Error bounds on the inverse-distance sum at N in trans-HNOH⁺

HNOH⁺ is a chain H–N–O–H′ with dihedral angle τ (0° is cis), with z pointing from N to O and H in the yz plane on the +y side. It has N–H = 1.05 Å, N–O = 1.22 Å, O–H′ = 1.01 Å, ∠HNO = 106°, ∠H′ON = 111° and τ = 180°. Ĥ is the Coulomb Hamiltonian of 8 electrons (8 more are frozen) in 8 orbitals: 5a′² 6a′² 1a″² 7a′² of Hartree–Fock (RHF) in cc-pVDZ, and the 4 virtual combinations closest to the STO-3G space. Its rounded integrals define a finite-basis problem, not the continuum one. Energies are in mEh, with totals counted from E(RHF) = −130.060 Eh. The Fock levels are 5a′ −1106 (61% on O), 6a′ −1097 (43% on N), 1a″ −974 (73% on O), 7a′ −826 (61% on N), 2a″ −210 (73% on N), 8a′ 129 (62% on H′), 9a′ 204 (55% on H) and 10a′ 345 (53% on N). Percentages are uncertified weights of orbitals on atoms and, below, of vectors in excitations i → a of the RHF determinant (only the largest are listed).

ψ is the lowest of 924 ¹A′ states (in Cs), and A is the inverse-distance sum at N, Σ1/r over the active electrons, with r measured from the N nucleus (in a₀⁻¹). Operators are projected on these states. Enclose ⟨A⟩ in ψ from the means E, a and standard deviations σ, Δ of Ĥ, A in trial states φ: configuration interaction truncated by excitation rank. A sharp floor under the second level may be used. Bounds are rounded outwards. Widths are taken from the printed bounds; other table entries, intermediate steps and diagnostics use unrounded values.

As an exception, ratios quoted in the text come from the printed numbers. Bounds on sin θ and the margin after ± are rounded up, and the worst-case cos θ down.

The one-electron matrix of A has the rounded eigenvalues 0.283, 0.402, 0.41, 0.447, 0.745, 1.025, 1.052, 1.112. Filling the unrounded ones from either end with 4 pairs gives A₋ = 3.08 ≤ A ≤ A₊ = 7.87. Shell by shell, RHF gives 2×0.5885 (5a′) + 2×0.6954 (6a′) + 2×0.5366 (1a″) + 2×0.7609 (7a′) ≈ 5.163. The determinant's Δ² = 2×0.248² (1a″ → 2a″) + 2×0.200² (6a′ → 9a′) + 2×0.159² (6a′ → 10a′) + 2×0.154² (5a′ → 9a′) + 2×0.131² (7a′ → 9a′) + 2×0.0988² (7a′ → 10a′) + … ≈ 0.614², and its σ² = 371² is 26% 6a′ 1a″ → 2a″ 10a′, 18% 1a″² → 2a″² and 8.6% 6a′² → 10a′². The second ¹A′ level (91% 7a′² → 2a″²), rounded down, is β = 236. A verified Cholesky factorization of Ĥ − β plus a rank-one term proves that only ψ lies below it (this step needs the whole matrix, and is not timed below).

Write ψ = φ cos θ + χ sin θ, with χ ⊥ φ. Any admixture of levels above β adds to the spread of φ's energy, so (Temple, Eckart) tan θ ≤ σ/(β − E), which for CISD is 118.0/(236 + 81.9): at worst, sin θ = 0.348 and cos θ = 0.9374. If B ⪰ 0 has mean b in φ, Cauchy–Schwarz gives ⟨B⟩ ≥ ⟨ψ|B|φ⟩²/b ≥ (b cos θ − Δ sin θ)²/b for a positive bracket (Weinhold). Here a = 5.216 and Δ = 0.5378. For B = A − 3.08 the bracket is 2.136×0.9374 − 0.5378×0.348 = 1.815, so ⟨A⟩ ≥ 3.08 + 1.815²/2.136 ≈ 4.62. For B = 7.87 − A the bracket is 2.654×0.9374 − 0.5378×0.348 = 2.301, so ⟨A⟩ ≤ 7.87 − 2.301²/2.654 ≈ 5.88. Without Δ, the bound a ± (A₊ − A₋) sin θ = 5.216 ± 1.67 is 2.7 times as wide.

The same steps for each trial state, with the milliseconds taken to find it, give:
φ | dimension | ms | E | σ | a | Δ | sin θ ≤ | lower | upper
RHF | 1 | <0.1 | 0.0 | 371 | 5.163 | 0.614 | 0.844 | 3.25 | 7.55
CISD | 87 | 0.9 | −81.9 | 118 | 5.216 | 0.538 | 0.348 | 4.62 | 5.88
CISDT | 299 | 7 | −84.4 | 88.2 | 5.205 | 0.528 | 0.266 | 4.79 | 5.66
CISDTQ | 625 | 45 | −87.0 | 20.4 | 5.209 | 0.524 | 0.0629 | 5.13 | 5.29
CISDTQ5 | 837 | 82 | −87.1 | 9.10 | 5.208 | 0.524 | 0.0282 | 5.177 | 5.240
CISDTQ56 | 913 | 90 | −87.1 | 1.43 | 5.2084 | 0.524 | 0.00444 | 5.2037 | 5.2132

The RHF value, 5.16306, is first excluded by CISDTQ5, and CISDTQ56 proves that correlation in this space raises ⟨A⟩ by 0.0406 to 0.0502 a₀⁻¹. The width at CISDTQ56 is 21% of 0.0453, the distance from RHF's 5.1631 to the uncertified true 5.2084.

Diagonalization (uncertified) gives E₀ = −87.12 and ⟨A⟩ = 5.20845, and locates the slack. For some of the trial states, the table compares the bound on sin θ that an exact E₀ would allow with the true value, and then shows what the error χ is made of and how much it changes ⟨A⟩:
φ | E − E₀ | Eckart's √((E − E₀)/(β − E₀)) | true sin θ | χ | unsigned cosine of χ and (A − a)φ | linear term, sin 2θ ⟨χ, Aφ⟩ | ⟨A⟩ − a
CISD | 5.2 | 0.13 | 0.050 | 49% triples | 0.17 | −0.0091 | −0.0078
CISDT | 2.7 | 0.092 | 0.033 | 87% quadruples | 0.080 | 0.0027 | 0.0031
CISDTQ | 0.10 | 0.018 | 0.0053 | 79% 5-fold excitations | 0.056 | −0.00031 | −0.00029
CISDTQ5 | 0.019 | 0.0077 | 0.0021 | 96% 6-fold excitations | 0.015 | 3.3×10⁻⁵ | 3.6×10⁻⁵
CISDTQ56 | 0.00038 | 0.0011 | 0.00027 | 90% 7-fold excitations | 0.0044 | −1.2×10⁻⁶ | −1.2×10⁻⁶

At CISDT, the bound on sin θ is 8.1 times the truth: it allows for an error only 323 above E₀, while the root-mean-square excitation is 2710. For CISDT, (A − a)φ is 91% singles and χ mainly quadruples, and taking the two as parallel overstates the linear term 12-fold.

With CISDTQ56's sin θ ≤ 0.00444, the same quantity at some other places is bounded too:
place | range | RHF | a | Δ | lower | upper
O | [3.02, 8.44] | 6.045 | 5.985 | 0.636 | 5.979 | 5.991
H | [2.2, 5.3] | 3.3845 | 3.4165 | 0.452 | 3.4124 | 3.4206
H′ | [2.14, 5.24] | 3.3962 | 3.3842 | 0.419 | 3.3804 | 3.3880

This proves the order H′ < H < N < O, whereas RHF puts H′ above H.

Varying N–O, with new orbitals, CISDTQ56 gives:
N–O | β − E | σ | sin θ ≤ | range | a | Δ | lower | upper
1.10 Å | 366 | 0.764 | 0.00209 | [3.28, 8.09] | 5.4819 | 0.528 | 5.4796 | 5.4841
1.22 Å | 323 | 1.43 | 0.00444 | [3.08, 7.87] | 5.2084 | 0.524 | 5.2037 | 5.2132
1.40 Å | 265 | 2.89 | 0.0110 | [2.79, 7.62] | 4.871 | 0.515 | 4.859 | 4.883
1.60 Å | 169 | 4.07 | 0.0242 | [2.48, 7.49] | 4.626 | 0.499 | 4.601 | 4.653
2.00 Å | 83 | 3.38 | 0.0407 | [2.02, 7.34] | 4.392 | 0.463 | 4.350 | 4.435

So ⟨A⟩ falls at each step from 1.10 Å to 2.00 Å.